Diffusion coefficient of a lattice gas whose particles have two internal states

Each site of an infinite chain is empty (0) or holds one particle, in state X or Y. Strings of adjacent sites change at these rates, which add where two rules make the same change:
X0 ⇌ 0X: 1 both ways
XY ⇌ YX: 2 both ways
X ⇌ Y: 1/4 both ways
XY ⇌ YY: 1 both ways
YX ⇌ YY: 1 both ways
In equilibrium the sites are independent, and 0, X, Y have probabilities 1/2, 1/4, 1/4. Particles are conserved, so there is no gap: if nothing else is conserved, hydrodynamics predicts that a wave of small wave number k relaxes at the rate Dk². Bound the Green–Kubo coefficient D.

Bounds are rounded outwards (lower ones down, upper ones up). Percentages come from the printed bounds, and the one after “at least” is rounded down.

The density is 1/2, and the particle number's variance per site is χ = 1/4. By the Varadhan–Spohn formula, Dχ is the infimum of ΣPc(d + δG)². The sum is over the forward moves, of probability P, rate c and particle displacement d, and δG is the change in any weighted count G of local patterns. G = 0 gives Dχ ≤ (1/8) = 1/8, so D ≤ 1/2.

Upper bounds. Let N count a pattern, with * for any site. Scaling one count optimally removes b²/A, where b = ΣPc·d·δG and A = ΣPc·δG². For G = N(XY) − N(YX), the flux Pc splits by (d, δG), apart from (0, 0), as (0, −2): 1/32, (0, −1): 7/64, (0, 1): 3/64, (1, 0): 9/128, (1, 1): 3/64, (1, 2): 1/128. The distinct gains from a pattern of up to 3 sites that contains no 0, alone or less its mirror image:
G | b | A | D ≤
N(XY) | 1/32 | 25/128 | 0.4800
N(XXY) | 1/128 | 125/2048 | 0.4960
N(XYY) | 1/128 | 181/2048 | 0.4973
N(XY) − N(YX) | 1/16 | 23/64 | 0.4566
N(XXY) − N(YXX) | 1/64 | 83/1024 | 0.4880
N(XYY) − N(YYX) | 1/64 | 131/1024 | 0.4924
Together, N(XY) − N(YX), N(XXY) − N(YXX) and N(X*Y) − N(Y*X) have A = [[368,28,−112], [28,83,64], [−112,64,320]]/1024 and b = (1/16, 1/64, 0). The weights −A⁻¹b = (−0.179, −0.0991, −0.0430) remove b·A⁻¹b, and give D ≤ 0.4490.

Lower bounds. Take other reversible rates a, of either sign, on the same moves, such that forward minus backward rates in a window equal h(window less its last site) − h(window less its first). Then ΣPa·δG = 0 for every G, and Cauchy–Schwarz gives Dχ ≥ (ΣPad)²/Σ(Pa²/c).
With each rule padded to 2 sites (an odd extra site goes on the right), take a = 5 for X0→0X (c = 1), 4 for XY→YX (c = 2), 1 for XY→YY (c = 5/4), −1 for YX→YY (c = 1), and otherwise 0. Here c counts only the rules as padded. Then h = 5[X], where brackets test a pattern. So Dχ ≥ (5/8)²/(299/80), and D ≥ 125/299.
With each rule padded to 3 sites (an odd extra site goes on the right), take a = 11 for X00→0X0 (c = 1), 11 for X0X→0XX (c = 1), 11 for X0Y→0XY (c = 1), 7 for XY0→YX0 (c = 2), 7 for XYX→YXX (c = 2), 7 for XYY→YXY (c = 2), 1 for 0XX→0YX (c = 1/4), 1 for 0XY→0YY (c = 1/4), −1 for XX0→XY0 (c = 1/4), −3 for YX0→YY0 (c = 5/4), −2 for YXX→YYX (c = 5/4), −2 for YXY→YYY (c = 5/4), 2 for XY0→YY0 (c = 1), 2 for XYX→YYX (c = 1), 2 for XYY→YYY (c = 1), and otherwise 0. Here c counts only the rules as padded. Then h = 11[X*] − [XX] − [XY] + [YX] + [YY]. So Dχ ≥ (11/8)²/(2817/160), and D ≥ 0.4295.

Optimizing over all patterns, or all such rates, within a window:
sites | independent choices of a | D ≥ | D ≤ | seconds
2 | 2 | 0.4181 | 0.4566 | <0.01
3 | 6 | 0.4298 | 0.4490 | 0.01
4 | 19 | 0.4384 | 0.4470 | 0.2
5 | 55 | 0.4423 | 0.4465 | 0.7
6 | 168 | 0.4442 | – | 1

So 0.4442 ≤ D ≤ 0.4465, a width of 0.52% of the upper bound. The uncorrelated estimate G = 0 is too high by at least 11%. With the same rates at other densities (a on 5 sites, G on 4):
density | bound from G = 0 | D ≥ | D ≤
1/10 | 0.5000 | 0.4909 | 0.4914
1/4 | 0.5000 | 0.4754 | 0.4767
3/4 | 0.5000 | 0.3939 | 0.4085
9/10 | 0.5000 | 0.3515 | 0.3797